Charge transfer with four strictly correlated electrons on 9 sites of a square lattice

A finite lattice model has four electrons, at most two per site. The sites are A (0,0), B (1,0), C (1,1), D (2,1), E (5,0), F (6,0), G (5,1), H (6,1), J (5,2):

  A B       E F
    C D     G H
            J

The Coulomb pair energy 60/r is rounded to w = 60, 42, 30, 27, 20, 19, 15, 15, 13, 12, 12, 11, 10, 10 at squared distances r² = 1, 2, 4, 5, 9, 10, 16, 17, 20, 25, 26, 29, 36, 37. A pair on one site has w = 90. For 0 ≤ x ≤ 0.9 the mean occupations are ρ = A 1.5 − x, B 0.9 − x, C 0.6, D 0.4, E 0.2, F x, G 0.2, H x, J 0.2. A plan is a mixture of configurations (lists of occupied sites) with these means, and V(x) is the least mean repulsion of any plan.

The pair energies are
   A  B  C  D  E  F  G  H  J
A 90 60 42 27 12 10 12 10 11
B    90 60 42 15 12 15 12 13
C       90 60 15 12 15 12 15
D          90 19 15 20 15 19
E             90 60 60 42 30
F                90 42 60 27
G                   90 60 60
H                      90 42
J                         90

Lower bounds. For a potential u on the sites, let c be the least of repulsion minus summed u over the 414 configurations. Averaging over a plan gives V(x) ≥ c + Σ u_i ρ_i(x), a line of slope u_F + u_H − u_A − u_B. Each u below is optimal at the stated x, and a configuration that attains c is in brackets.
1. At x = 0, u = (140, 131, 96, 67, 9, 0, 9, 0, 6) has c = 306 − 478 = −172 (AABD) and Σuρ = 417.1 − 271x, so V ≥ 245.1 − 271x.
2. At x = 0.9, u = (0, 19, 37, 29, 56, 68, 56, 68, 23) has c = 133 − 161 = −28 (ACEH) and Σuρ = 77.9 + 117x, so V ≥ 49.9 + 117x.
3. Lines 1 and 2 cross at x ≈ 0.50, where u = (38, 57, 41, 33, 16, 28, 16, 28, 0) has c = 166 − 156 = 10 (ABDF) and Σuρ = 152.5 − 39x, so V ≥ 162.5 − 39x.
4. Lines 1 and 3 cross at x ≈ 0.36, where u = (88, 79, 63, 33, 16, 8, 16, 8, 0) has c = 213 − 255 = −42 (AACE) and Σuρ = 260.5 − 151x, so V ≥ 218.5 − 151x.
5. Lines 2 and 3 cross at x ≈ 0.72, where u = (0, 19, 37, 29, 24, 36, 39, 51, 23) has c = 133 − 112 = 21 (ACEH) and Σuρ = 68.1 + 68x, so V ≥ 89.1 + 68x.
6. Lines 1 and 4 cross at x ≈ 0.22, where u = (93, 84, 68, 38, 8, 0, 8, 0, 5) has c = 213 − 262 = −49 (AACE) and Σuρ = 275.3 − 177x, so V ≥ 226.3 − 177x.
7. Lines 3 and 5 cross at x ≈ 0.69, where u = (24, 43, 27, 18, 1, 14, 16, 29, 0) has c = 166 − 114 = 52 (ABDH) and Σuρ = 101.5 − 24x, so V ≥ 153.5 − 24x.

Upper bounds. At both ends, and wherever the highest line changes, a plan attains it:
x = 0: 0.4 AABD + 0.2 ABCE + 0.2 ABCJ + 0.1 AACG + 0.1 ABCG costs 0.4·306 + 0.2·204 + 0.2·201 + 0.1·213 + 0.1·204 = 245.1.
Lines 1 and 6, x = 18.8/94 = 0.2: 0.2 AACG + 0.2 ABCJ + 0.2 ABDF + 0.2 ABDH + 0.1 AACE + 0.1 ABCE costs 0.2·213 + 0.2·201 + 0.2·166 + 0.2·166 + 0.1·213 + 0.1·204 = 190.9.
Lines 6 and 4, x = 7.8/26 = 0.3: 0.3 ABDH + 0.2 AACG + 0.2 ABCF + 0.2 ACEJ + 0.1 ABDF costs 0.3·166 + 0.2·213 + 0.2·196 + 0.2·125 + 0.1·166 = 173.2.
Lines 4 and 3, x = 56/112 = 0.5: 0.3 ABDH + 0.2 ACEH + 0.2 ACFG + 0.2 ACFJ + 0.1 ABDF costs 0.3·166 + 0.2·133 + 0.2·133 + 0.2·117 + 0.1·166 = 143.
Lines 3 and 7, x = 9/15 = 0.6: 0.2 ABDH + 0.2 ACEH + 0.2 ACFG + 0.2 ACFJ + 0.1 ADFH + 0.1 BDFH costs 0.2·166 + 0.2·133 + 0.2·133 + 0.2·117 + 0.1·137 + 0.1·156 = 139.1.
Lines 7 and 5, x = 64.4/92 = 0.7: 0.2 ACEH + 0.2 ACFG + 0.2 ADFH + 0.2 BDFH + 0.1 ACFJ + 0.1 ACHJ costs 0.2·133 + 0.2·133 + 0.2·137 + 0.2·156 + 0.1·117 + 0.1·132 = 136.7.
Lines 5 and 2, x = 39.2/49 = 0.8: 0.3 ADFH + 0.2 ACEH + 0.2 ACFG + 0.2 CFHJ + 0.1 BDFH costs 0.3·137 + 0.2·133 + 0.2·133 + 0.2·168 + 0.1·156 = 143.5.
x = 0.9: 0.4 ADFH + 0.2 CFHJ + 0.1 ACEH + 0.1 ACFG + 0.1 CEFH + 0.1 CFGH costs 0.4·137 + 0.2·168 + 0.1·133 + 0.1·133 + 0.1·201 + 0.1·201 = 155.2.
Mixing neighbouring plans attains it in between, so V is exact throughout. Its greatest sag below its end-to-end chord is 52.16, and relative to that the largest gap was 65% with 2 lines, 31% with 3, 7.3% with 4, 3.9% with 5 and 2.5% with 6.

At a kink two potentials are optimal, so their difference stops a combination of counts n from fluctuating:
x | slope | in every optimal plan
0.2 | −271 → −177 | n(FH) − 27n(C) − 28n(D) − 46n(AB) = −119, and also n(AB) = 2
0.3 | −177 → −151 | n(EFGH) = 1
0.5 | −151 → −39 | 10n(FH) − 11n(BC) − 25n(A) = −26, and also n(A) = 1
0.6 | −39 → −24 | 15n(H) + 14n(GJ) − n(DE) = 14, and also n(GHJ) = 1
0.7 | −24 → 68 | 47n(AB) + 13n(C) + 12n(D) + n(FH) = 61, and also n(AB) = 1
0.8 | 68 → 117 | 32n(EF) + 17n(GH) = 49
For any bias b between −151 and −39, V(x) − bx is least at x = 0.5.